Relaxation rate of a birth–death process with cooperative self-activation

A count n = 0, 1, 2, … rises by one at rate b(n) = 16 + 0.5n²/(n² + 4) (inflow + cooperative self-activation) and falls by one at rate d(n) = 0.1n(n − 1)(n − 2) + 0.1n(n + 3) (three-body loss + recombination with an excess partner). Bound the generator's gap Δ, with no cut-off on n.

Bounds are rounded outwards (lower ones down, upper ones up), and the constant B in Hardy's inequality is rounded up. Percentages come from the printed bounds.

For any observable f, the differences f(n+1) − f(n) decay under a tridiagonal matrix whose row n is −d(n), a(n) = b(n) + d(n+1), −b(n+1). Constants drop out, so its lowest level is Δ. A positive trial vector with successive ratios v(n) gives Chen's Barta-type bound Δ ≥ inf κ(n), κ = a(n) − d(n)/v(n−1) − b(n+1)v(n).
With v = 1, κ = (3n⁶ + 5n⁵ + 29n⁴ + 23n³ + 88n² − 28n + 60)/[10(n² + 2n + 5)(n² + 4)], and runs 0.3, 0.45, 1.30, 2.75, 4.77, 7.38, …. Its least value is at n = 0, so Δ ≥ 3/10.

From π(n+1)/π(n) = b(n)/d(n+1), the equilibrium π runs 0.000012, 0.00049, 0.0079, 0.054, 0.168, 0.276, 0.261, 0.153, 0.060, 0.016, 0.0031, …, with median 5. Hardy's inequality gives Δ ≥ 1/(4B), where B is the largest product of a tail's probability and the resistance Σ1/(πb) between it and the median. From the unrounded π, the largest on each side are 0.0620 × 1.50 for n ≤ 3 and 0.493 × 0.220 for n ≥ 6. So Δ ≥ 1/(4 × 0.109) ≥ 2.29.

To force κ ≥ x, take p(n) = b(n+1)v(n) from the pivots p(n) = a(n) − x − b(n)d(n)/p(n−1). Long values of b, d and a are shown to five digits, but used unrounded:
n | b | d | a | p at x = 7.2, rounded down | at 7.4, up
0 | 16 | 0 | 16.4 | 9.2 | 9
1 | 16.1 | 0.4 | 17.1 | 9.2 | 8.99
2 | 16.25 | 1 | 18.65 | 9.68 | 9.45
3 | 425/26 | 2.4 | 2801/130 | 10.2 | 10
4 | 16.4 | 5.2 | 26.4 | 10.8 | 10.5
5 | 953/58 | 10 | 9811/290 | 11.4 | 10.8
6 | 16.45 | 17.4 | 44.45 | 12.1 | 10.6
7 | 1745/106 | 28 | 58.862 | 13.5 | 7.98
8 | 280/17 | 42.4 | 6602/85 | 18.7 | −17.2
9 | 2801/170 | 61.2 | 101.48 | – | –
As p(8) ≥ b(9), continue with v = 1. Then κ(9 + j) − 7.2 ≥ (3j⁶ + 167j⁵ + 3827j⁴ + 46121j³ + 306970j² + 1061432j + 1467060)/[10(j² + 20j + 104)(j² + 18j + 85)] ≥ 0, so Δ ≥ 7.2. The pivot −17.2 shows that a finite block has a level at or below 7.4, so Δ ≤ 7.4.

The same two tests, with x optimized:
pivots kept | tail v | Δ ≥ | Δ ≤ | width over the best upper bound | seconds
2 | 1 | 0.446 | 14.2 | 189% | 0.2
4 | 1 | 2.52 | 11.3 | 120% | 0.2
6 | 1 | 5.62 | 8.77 | 43% | 0.2
7 | 1 | 6.68 | 7.95 | 17% | 0.2
9 | 1 | 7.260 | 7.340 | 1.1% | 0.2
11 | 1 | 7.28602 | 7.2875 | 0.020% | 0.2
13 | 1 | 7.28638 | 7.28640 | <0.001% | 0.2

So 7.28638 ≤ Δ ≤ 7.28640, a width of under 0.001% of the upper bound. Hardy reaches 31% of that bound, and v = 1 reaches 4.1%. The test function n has ⟨b⟩/Var n ≈ 16.43/1.946, about 1.16 times that bound (uncertified).